Moment hierarchy for the spin-1/2 XY model in a field on the bilayer Shastry–Sutherland lattice, J = (1, 1, 1), h = 1.2

Spins 1/2 with Pauli matrices X, Y, Z sit on the infinite bilayer Shastry–Sutherland lattice. Its 2D cell has eight sites (A1 to A8), and A2(0,1) is A2 shifted by (0,1) cells. Each cell's 24 bonds form three symmetry classes:
class 1, J₁ = 1: A1–A2, A1–A2(0,1), A1–A3, A1–A3(−1,0), A2–A4, A2–A4(−1,0), A3–A4, A3–A4(0,1), A5–A6, A5–A6(1,0), A5–A8, A5–A8(0,−1), A6–A7, A6–A7(0,−1), A7–A8, A7–A8(−1,0) (in a layer, making separate nets)
class 2, J₂ = 1: A1–A4(−1,1), A2–A3, A5–A7(1,−1), A6–A8 (in a layer, making dimers)
class 3, J₃ = 1: A1–A7, A2–A6, A3–A8, A4–A5 (rungs, making dimers)
H = Σ J (XᵢXⱼ + YᵢYⱼ) − h Σ Zᵢ counts each bond once, with h = 1.2. Bound the ground-state energy per site, e.

Bounds and proved ranges are rounded outwards (lower ends down, upper ends up). Gaps and percentages come from the printed numbers.

Let t₁, t₂, t₃ be the means of ⟨XX + YY⟩ over each class and m that of ⟨Z⟩ over the sites. Then e = 2t₁ + 0.5 t₂ + 0.5 t₃ − 1.2 m. Averaged over spin rotations about z, a bond has ⟨XX⟩ = ⟨YY⟩ = t/2. Squares give a first bound. Products are symmetrized, so that anticommuting strings cancel, and a string outside H is bounded by ±1.
Call A1 site 0 and A2, A3, A2(0,1), A3(−1,0), A4(−1,1), A7 sites 1 to 6, with T₁ = X₀X₁+X₀X₂+X₀X₃+X₀X₄+Y₀Y₁+Y₀Y₂+Y₀Y₃+Y₀Y₄, T₂ = X₀X₅+Y₀Y₅, T₃ = X₀X₆+Y₀Y₆ and T₄ = Z₀. For V = −3.35 − 0.39 T₁ − 0.37 T₂ − 0.42 T₃ + T₄,
  0 ≤ V² = 11.2225 + 2.613 T₁ + 2.479 T₂ + 2.814 T₃ − 6.7 T₄ + 0.1521 T₁² + 0.2886 T₁T₂ + 0.3276 T₁T₃ − 0.78 T₁T₄ + 0.1369 T₂² + 0.3108 T₂T₃ − 0.74 T₂T₄ + 0.1764 T₃² − 0.84 T₃T₄ + T₄².
On average T₁ = 4t₁, T₂ = t₂, T₃ = t₃, T₄ = m, T₁² ≤ 36 + 2t₂, T₁T₂ ≤ 4 + 2t₁, T₁T₃ ≤ 8, T₁T₄ = 0, T₂² ≤ 4, T₂T₃ ≤ 2, T₂T₄ = 0, T₃² ≤ 4, T₃T₄ = 0 and T₄² = 1, so 11.0292 t₁ + 2.7832 t₂ + 2.814 t₃ − 6.7 m ≥ −23.3481.
Multiplying by 12/67 gives e ≥ −4.18175 + R, with the remainder R = 0.02463 t₁ + 0.00152 t₂ − 0.004 t₃ (rounded away from zero). Since t₁ ≥ −2, t₂ ≥ −2 and t₃ ≤ 2, R ≥ −0.0603. So e ≥ −4.2421.

Any state bounds e from above. These repeat a unit along the given cell vectors, perhaps with commuting or disjoint gates on top, so that interval arithmetic can evaluate them on the infinite lattice.
optimized unit | repeated by | e ≤
eight unentangled spins | (1,0) (0,1) | −2.18 + 10⁻⁶
eight spins with 24 commuting gates exp(−iθSᶻSᶻ), one a bond, in local axes | (1,0) (0,1) | −2.3433
one 16-site cluster | (1,0) (0,2) | −2.3145
one 16-site cluster joined by four 4-site gates | (1,1) (1,−1) | −2.3675

The matrix ⟨P†Q⟩ over any list of operators is positive semidefinite in every state. A ground state averaged over symmetries keeps its energy, so entries can be equated under translations and 16 point operations, and many vanish or coincide by spin symmetries and time reversal. Optimizing over the remaining entries, or moments, is a semidefinite program, whose dual certificate is verified in interval arithmetic. The list is centred on A1, with 1 included, and reach is the sum of an operator's sites' distances from the centre, in bonds. For example, with A1, A2, A4(−1,1), A7 as sites 0 to 3, the matrix's real part includes
P \ Q | X₀ | X₁ | X₂ | iZ₀Y₂ | iZ₀Y₃
X₀ | 1 | (1/2)t₁ | (1/2)t₂ | (1/2)t₂ | (1/2)t₃
X₁ | (1/2)t₁ | 1 | ⟨X₁X₂⟩ | 0 | 0
X₂ | (1/2)t₂ | ⟨X₁X₂⟩ | 1 | −⟨Z₀Z₂⟩ | 0
iZ₀Y₂ | (1/2)t₂ | 0 | −⟨Z₀Z₂⟩ | 1 | ⟨Y₂Y₃⟩
iZ₀Y₃ | (1/2)t₃ | 0 | 0 | ⟨Y₂Y₃⟩ | 1

rung | operators added (how many) | moments | e ≥ | relative gap to −2.3675 | uncertified t₁, t₂, t₃, m | seconds
1 | X, Y, Z to reach 1 (21); H's own bond strings to reach 1 (12) | 34 | −2.8908 | 22% | −1.04, 0.21, −1.25, 0.24 | <0.1
2 | X, Y, Z to reach 3 (150); H's own bond strings to reach 4 (90) | 589 | −2.8706 | 21% | −1.03, 0.29, −1.28, 0.26 | 0.6
3 | other Pauli strings on bonds to reach 2 (63) | 1023 | −2.4997 | 5.6% | −0.95, 0.50, −1.09, 0.26 | 1
4 | X, Y, Z to reach 5 (405); H's own bond strings to reach 6 (228); other Pauli strings on bonds to reach 4 (315) | 3958 | −2.4788 | 4.7% | −0.94, 0.50, −1.09, 0.25 | 44

Starting from rung 3's −2.4997, each group of operators is either dropped or extended by one shell, and the extensions' gains were used to choose rung 4:
operators | e ≥ if dropped | next reach (how many) | moments | e ≥ if extended
X, Y, Z | −2.6483 | 4 (261) | 1404 | −2.4900
H's own bond strings | −2.5062 | 5 (186) | 1514 | −2.4987
other Pauli strings on bonds | −2.8706 | 3 (231) | 1867 | −2.4829
Dropping other Pauli strings on bonds costs most, 0.3709 or 281% of that rung's gap. Of the extensions that were run, that of other Pauli strings on bonds gains most, 0.0168 or 13% of that rung's gap.

Rung 4 raises the −4.2421 worked out above to −2.4788, with a separate certificate that isn't printed. So −2.4788 ≤ e ≤ −2.3675, which is 0.1875 to 0.2988 below the unentangled state's −2.18. Diagonalizing 16 sites with periods (1,1) (1,−1) gives an uncertified −2.4254. Minimizing and maximizing a mean under rung 3 and e ≤ −2.3675 bounds it too.
symmetry-averaged mean | rung 4, uncertified | best trial state | proved range
t₁ | −0.942 | −0.974 | −1.124 to −0.609
t₂ | 0.497 | 0.778 | −0.362 to 1.025
t₃ | −1.088 | −1.029 | not run
m | 0.249 | 0.246 | 0.020 to 0.477
XX on A1–A4(−1,0) (2 steps) | 0.390 | not run | 0.047 to 0.606
XX on A1–A6 (2 steps) | 0.430 | not run | 0.208 to 0.539
XX on A1–A5(−1,0) (3 steps) | −0.378 | not run | −0.599 to −0.023
XX on A1–A5 (3 steps) | −0.449 | not run | not run
XX on A1–A6(1,0) (4 steps) | 0.393 | not run | not run

At other values of h, rung 3 and a state with commuting gates, its repeating unit and angles chosen afresh for each row, give these bounds, beside the rung's uncertified means:
h | e ≥ | e ≤ | relative gap | t₁ | t₂ | t₃ | m | XX on A1–A4(−1,0)
0.45 | −2.3666 | −2.2172 | 6.7% | −1.00 | 0.49 | −1.15 | 0.10 | 0.40
0.7 | −2.3978 | −2.2463 | 6.7% | −0.99 | 0.49 | −1.14 | 0.15 | 0.40
0.95 | −2.4423 | −2.2882 | 6.7% | −0.97 | 0.50 | −1.12 | 0.20 | 0.40
1.45 | −2.5696 | −2.4118 | 6.5% | −0.92 | 0.49 | −1.06 | 0.30 | 0.39
1.7 | −2.6513 | −2.4941 | 6.3% | −0.89 | 0.47 | −1.03 | 0.35 | 0.38
2.2 | −2.8488 | −2.7018 | 5.4% | −0.81 | 0.43 | −0.94 | 0.44 | 0.35